The muonic molecule ppμ with rounded masses: a moment bootstrap for the energy, and which identities to add

Particles 1, 2 and 3 move with masses 9, 9 and 1 and charges 1, 1 and −1, and their centre of mass is at rest. The distances of 1 and 2 from 3 are a and b, and from each other u. Throughout, ∇² stands for Σ∇ᵢ²/mᵢ and ∇f·∇g for Σ∇ᵢf·∇ᵢg/mᵢ, summed over the moving particles. E is the ground-state energy. In units with ħ = 1, in which the Coulomb energy of unit charges at unit distance is 1,
  H = −∇²/2 + V, with V = −1/a − 1/b + 1/u.
A large variational calculation gives E ≈ −0.495249 (computed), and the continuum starts at −0.45. The task is to prove a lower bound without a basis set.

The configurations are |a − b| ≤ u ≤ a + b. The cosines of the triangle's angles at 1, 2 and 3 are c₁ = (a² + u² − b²)/(2au), c₂ = (b² + u² − a²)/(2bu) and c = (a² + b² − u²)/(2ab). The lowest state is unique and has no nodes, so it is a function of a, b and u that is symmetric in a and b. With Δ = ∇²,
  |∇a|² = 10/9, |∇b|² = 10/9, |∇u|² = 2/9, ∇a·∇b = c, ∇a·∇u = c₁/9, ∇b·∇u = c₂/9, Δa = 20/(9a), Δb = 20/(9b), Δu = 4/(9u).

Let ψ be the lowest state, ⟨X⟩ the mean of X with weight |ψ|², and g = ∇ ln ψ. For any function f, ⟨f(H − E)⟩ = 0, which after integrating by parts reads
  ⟨f|g|²/2 + f(V − E) − Δf/4⟩ = 0.
For any vector field Y, integrating by parts gives
  ⟨Y·g + div Y/2⟩ = 0,
where div(h∇v) = ∇h·∇v + hΔv. Here Y and ∇f must stay bounded near the charges, have no jumps, and grow at most like a power, so that no boundary term is left. The bootstrap keeps a few of these identities, forgets that they come from a wave function, and allows any probability distribution of the configuration and of g that satisfies them. The bound is the lowest energy of any allowed distribution. An identity that this distribution already satisfies can't improve it alone. One that it violates may not either, if other distributions tie with it. To prove a bound, add the identities with multipliers, so that f and Y become sums, and κ multiplies the virial theorem, ⟨|g|²/2 − V′/2⟩ = 0, where V′ is the derivative of V with respect to a dilation, which multiplies each term by its degree in length. Completing the square in g gives
  ⟨f(V − E) − κV′/2 − Δf/4 + div Y/2 − |Y|²/(2(f + κ))⟩ ≤ 0, provided that f ≥ 0 and f + κ ≥ 0.
So if the function in these brackets is nowhere negative with E₀ in place of E, then (E − E₀)⟨f⟩ ≥ 0, and E ≥ E₀. “Proved” means that this was verified rigorously for all configurations by Bernstein subdivision. Proved bounds are rounded down, and the gaps and their percentages come from the bounds and E as printed. Limits are for ε → 0⁺, and a vanishing probability can still add to a mean that is large there. The distributions are rounded, so they meet even the kept identities only to within about 3% of their terms.

Each round scans a list of 22 simple identities for single additions, taking each f with its matching Y. It also looks for groups, by adding all the identities up to some degree and, if they gain, dropping the least useful in turn. It sets aside additions that gain too little, are numerically doubtful, or would bring more than 8 new identities or 20 in all. Of the rest it keeps the one with the largest estimate of ln(old gap/new gap)/(n + 1), even if another has a better bound. Here n is the number of identities added, and the gap is to the computed E. Any other additions shown are picked afterwards, and only if their bounds are worse and don't nearly tie. The tests on the distributions also come afterwards, and play no part in the choice.

Start with (1) and (2):
  (1) f = 1: ⟨|g|²⟩/2 − ⟨1/a⟩ − ⟨1/b⟩ + ⟨1/u⟩ − E = 0.
  (2) Y = ∇a + ∇b: ⟨∇a·g⟩ + ⟨∇b·g⟩ + 10⟨1/a⟩/9 + 10⟨1/b⟩/9 = 0.
With f = 1 and Y = 0.9∇a + 0.9∇b, E ≥ −1.71 is proved, which leaves a gap of 1.2 to the computed E.
The allowed distribution with the lowest energy is about this one (computed), which no wave function has:
  probability 1 at a = 1/ε + 2, b = 2, u = 1/ε (particle 1 far away, in line on the same side of 3), with g = −0.9∇a − 0.9∇b
  probability 2.9ε at a = 2 + ε, b = ε, u = 2 (particle 2 at 3, in line on the same side of 3), with g = −0.9∇a − 0.9∇b

Round 1. Some of the candidate identities, tested on this distribution with E = −1.71:
  (3) The virial theorem, from ⟨[H, G]⟩ = 0 for the generator G of dilations: ⟨|g|²⟩/2 − ⟨1/a⟩/2 − ⟨1/b⟩/2 + ⟨1/u⟩/2 = 0.
    Here the left side is 1.71 + 0 − 1.70 + 0 ≈ 0.01.
  (4) f = a + b: ⟨(a + b)|g|²⟩/2 − 5⟨1/a⟩/9 − 5⟨1/b⟩/9 − 2 − ⟨a/b⟩ + ⟨a/u⟩ − ⟨b/a⟩ + ⟨b/u⟩ − E⟨a + b⟩ = 0.
    Here the left side tends to +∞.
  (5) Y = a∇b + b∇a: ⟨b∇a·g⟩ + ⟨a∇b·g⟩ + 10⟨a/b⟩/9 + 10⟨b/a⟩/9 + ⟨c⟩ = 0.
    Here the left side tends to −∞.
  (6) f = a² + b²: ⟨(a² + b²)|g|²⟩/2 − 10/3 − ⟨a²/b⟩ + ⟨a²/u⟩ − ⟨a⟩ − ⟨b²/a⟩ + ⟨b²/u⟩ − ⟨b⟩ − E⟨a² + b²⟩ = 0.
    Here the left side tends to +∞.
  (7) Y = a²∇b + b²∇a: ⟨b²∇a·g⟩ + ⟨a²∇b·g⟩ + 10⟨a²/b⟩/9 + 10⟨b²/a⟩/9 + ⟨ac⟩ + ⟨bc⟩ = 0.
    Here the left side tends to −∞.
  (8) Y = a²∇a + b²∇b: ⟨a²∇a·g⟩ + ⟨b²∇b·g⟩ + 20⟨a⟩/9 + 20⟨b⟩/9 = 0.
    Here the left side tends to −∞.
  (9) Y = ∇u: ⟨∇u·g⟩ + 2⟨1/u⟩/9 = 0.
    Here the left side is 0 + 0 ≈ 0.00.
Adding identities to those kept so far would give (computed):
  (3): no gain (meaning under about 1% of what is left to gain)
  (4) and (5): E ≥ −0.65
  (6), (7) and (8): E ≥ −0.69
  (9): no gain
Keep (4) and (5). With f = 1 + 1.4a + 1.4b and Y = (1.65 + 1.5b)∇a + (1.65 + 1.5a)∇b, E ≥ −0.658 is proved, which leaves a gap of 0.16.
The allowed distribution with the lowest energy is about this one (computed), which no wave function has:
  probability 0.62 at a = 3.52, b = 0.78, u = 2.74 (in line on the same side of 3), with g = −0.402∇a − 0.987∇b
  probability 0.38 at a = 0.67, b = 0.67, u = 1.12 (113° apart as seen from 3), with g = −0.923∇a − 0.923∇b
  probability 0.19ε² at a = 1/ε² + 1/ε, b = 1/ε, u = 1/ε² (both far away, in line on the same side of 3), with g = −1.07∇b

Round 2. Some of the candidate identities, tested on this distribution with E = −0.658:
  (10) Y = u∇u: ⟨u∇u·g⟩ + 1/3 = 0.
    Here the left side is 0.060 + 0.333 ≈ 0.393.
  (9) as above.
    Here the left side is −0.025 + 0.126 ≈ 0.101.
  (11) f = u: ⟨u|g|²⟩/2 − ⟨1/u⟩/9 + 1 − ⟨u/a⟩ − ⟨u/b⟩ − E⟨u⟩ = 0.
    Here the left side is 2.13 − 0.06 + 1.00 − 1.12 − 2.81 + 1.52 ≈ 0.66.
  (12) Y = u∇a + u∇b: ⟨u∇a·g⟩ + ⟨u∇b·g⟩ + ⟨c₁ + c₂⟩/18 + 10⟨u/a⟩/9 + 10⟨u/b⟩/9 = 0.
    Here the left side is −2.92 − 3.05 + 0.04 + 1.24 + 3.13 ≈ −1.56.
  (13) Y = a∇a + b∇b: ⟨a∇a·g⟩ + ⟨b∇b·g⟩ + 10/3 = 0.
    Here the left side is −3.50 − 0.89 + 3.33 ≈ −1.06.
Adding identities to those kept so far would give (computed):
  (10): E ≥ −0.638
  (12): E ≥ −0.642
  (9), (10), (11), (12) and (13): E ≥ −0.544
  (9): E ≥ −0.639
Keep (9), (10), (11), (12) and (13). Leaving one of them out would give, for example (computed):
  (9), (11), (12) and (13) alone: E ≥ −0.572
  (9), (10), (11) and (12) alone: E ≥ −0.599
With f = 1 + 0.011a + 0.011b + 2.4u and Y = (1.3 − a + b + 1.17u)∇a + (1.3 + a − b + 1.17u)∇b + (1.9u − 3)∇u, E ≥ −0.546 is proved, which leaves a gap of 0.051.

Round 3. Some of the candidate identities:
  (14) f = u²: ⟨u²|g|²⟩/2 − 1/3 − ⟨u²/a⟩ − ⟨u²/b⟩ + ⟨u⟩ − E⟨u²⟩ = 0.
  (15) Y = u²∇a + u²∇b: ⟨u²∇a·g⟩ + ⟨u²∇b·g⟩ + 10⟨u²/a⟩/9 + 10⟨u²/b⟩/9 + ⟨u(c₁ + c₂)⟩/9 = 0.
  (16) f = au + bu: ⟨(au + bu)|g|²⟩/2 − ⟨c₁ + c₂⟩/18 − ⟨a/u⟩/9 − 5⟨u/a⟩/9 − ⟨b/u⟩/9 − 5⟨u/b⟩/9 + ⟨a⟩ − ⟨au/b⟩ − ⟨bu/a⟩ + ⟨b⟩ − 2⟨u⟩ − E⟨au + bu⟩ = 0.
  (17) Y = au∇b + bu∇a: ⟨bu∇a·g⟩ + ⟨au∇b·g⟩ + 10⟨au/b⟩/9 + 10⟨bu/a⟩/9 + ⟨ac₂⟩/18 + ⟨bc₁⟩/18 + ⟨uc⟩ = 0.
  (18) Y = au∇a + bu∇b: ⟨au∇a·g⟩ + ⟨bu∇b·g⟩ + 10⟨u⟩/3 + ⟨ac₁⟩/18 + ⟨bc₂⟩/18 = 0.
Adding identities to those kept so far would give (computed):
  (14) and (15): no gain
  (3): no gain
  (6), (7) and (8): E ≥ −0.520
  (16), (17) and (18): E ≥ −0.535
Keep (6), (7) and (8). With f = 1 − 0.14a − 0.14b + 0.92u + 0.1091a² + 0.1091b² and Y = (0.832 − 0.27a + 0.35b + 0.36u + 0.006a² + 0.1b²)∇a + (0.832 + 0.35a − 0.27b + 0.36u + 0.1a² + 0.006b²)∇b + (1.2u − 2.6)∇u, E ≥ −0.521 is proved, which leaves a gap of 0.026.
The allowed distribution with the lowest energy is about this one (computed), which no wave function has:
  probability 0.773 at a = 3.32, b = 1.51, u = 2.98 (64° apart as seen from 3), with g = −0.405∇a − 0.836∇b − 0.22∇u
  probability 0.12 at a = 4.425, b = 0.385, u = 4.81 (in line on opposite sides of 3), with g = −0.24∇a − 0.864∇b − 0.459∇u
  probability 0.082 at a = 0.83, b = 0.32, u = 1.02 (118° apart as seen from 3), with g = −0.591∇a − 0.79∇b + 0.738∇u
  probability 0.025 at a = 1.7, b = 0.9, u = 0.8 (in line on the same side of 3), with g = −0.605∇a − 0.994∇b + 0.924∇u
  probability 1.9ε⁴ at a = 1/ε² + 1/ε, b = 1/ε, u = 1/ε² (both far away, in line on the same side of 3), with g = −0.055∇a − 0.917∇b
  probability 0.033ε² at a = ε + ε², b = ε², u = ε (both at 3, in line on the same side of 3), with g = −0.832∇a − 0.832∇b + 2.6∇u

Round 4. Some of the candidate identities, tested on this distribution with E = −0.521:
  (3) as above.
    Here the left side is 0.597 − 0.187 − 0.570 + 0.198 ≈ 0.038.
  (14) as above.
    Here the left side is 6.3 − 0.3 − 2.8 − 12.0 + 3.0 + 6.1 ≈ 0.3.
  (15) as above.
    Here the left side is −6.2 − 11.9 + 3.1 + 13.4 + 0.4 ≈ −1.2.
  (16) as above.
    Here the left side is 9.1 − 0.06 − 0.1 − 0.5 − 0.05 − 1.8 + 3.2 − 12.0 − 1.1 + 1.3 − 6.0 + 8.3 ≈ 0.3.
  (17) as above.
    Here the left side is −2.8 − 12.6 + 13.3 + 1.3 + 0.03 + 0.06 + 0.4 ≈ −0.3.
  (18) as above.
    Here the left side is −6.96 − 4.07 + 9.95 + 0.16 + 0.003 ≈ −0.92.
  (19) Y = ab∇a + ab∇b: ⟨ab∇a·g⟩ + ⟨ab∇b·g⟩ + ⟨a(10 + 3c)⟩/6 + ⟨b(10 + 3c)⟩/6 = 0.
    Here the left side is −3.21 − 4.53 + 5.65 + 2.34 ≈ 0.25.
Adding identities to those kept so far would give (computed):
  (3): E ≥ −0.5161
  (14) and (15): E ≥ −0.5163
  (16), (17) and (18): E ≥ −0.5119
  (18): E ≥ −0.5193
  (19): no gain
Keep (16), (17) and (18). Leaving one of them out would give, for example (computed):
  (16) and (17) alone: E ≥ −0.5195
  (16) and (18) alone: E ≥ −0.5125
With f = 1 − 0.253a − 0.253b + 0.996u + 0.1853a² − 0.061au + 0.1853b² − 0.061bu and Y = (0.775 − 0.24a + 0.28b + 0.36u + 0.078a² − 0.07au + 0.104b² + 0.008bu)∇a + (0.775 + 0.28a − 0.24b + 0.36u + 0.104a² + 0.008au + 0.078b² − 0.07bu)∇b + (1.2u − 2.45)∇u, E ≥ −0.5126 is proved, which leaves a gap of 0.017.

Round 5. Some of the candidate identities:
  (20) f = ab: ⟨ab|g|²⟩/2 − 5⟨a/b⟩/9 − 5⟨b/a⟩/9 − ⟨a⟩ + ⟨ab/u⟩ − ⟨b⟩ − ⟨c⟩/2 − E⟨ab⟩ = 0.
  (21) Y = au∇u + bu∇u: ⟨(au + bu)∇u·g⟩ + ⟨a⟩/3 + ⟨b⟩/3 + ⟨u(c₁ + c₂)⟩/18 = 0.
Adding identities to those kept so far would give (computed):
  (3): E ≥ −0.5091
  (15): no gain
  (19) and (20): E ≥ −0.5065
  (21): E ≥ −0.5115
Keep (19) and (20). Leaving one of them out would give, for example (computed):
  (19) alone: no gain
  (20) alone: E ≥ −0.5112
With f = 1 − 0.042a − 0.042b + 0.88u + 0.1422a² − 0.17ab + 0.013au + 0.1422b² + 0.013bu and Y = (0.9052 − 0.18a + 0.34b + 0.331u + 0.065a² − 0.09ab − 0.056au + 0.08b² + 0.06bu)∇a + (0.9052 + 0.34a − 0.18b + 0.331u + 0.08a² − 0.09ab + 0.06au + 0.065b² − 0.056bu)∇b + (1.36u − 2.83)∇u, E ≥ −0.507 is proved, which leaves a gap of 0.012.
One more round was tried, but did not end in a better proved bound.

With 17 identities, the gap is 0.97% of the first one, and 26% of the binding energy.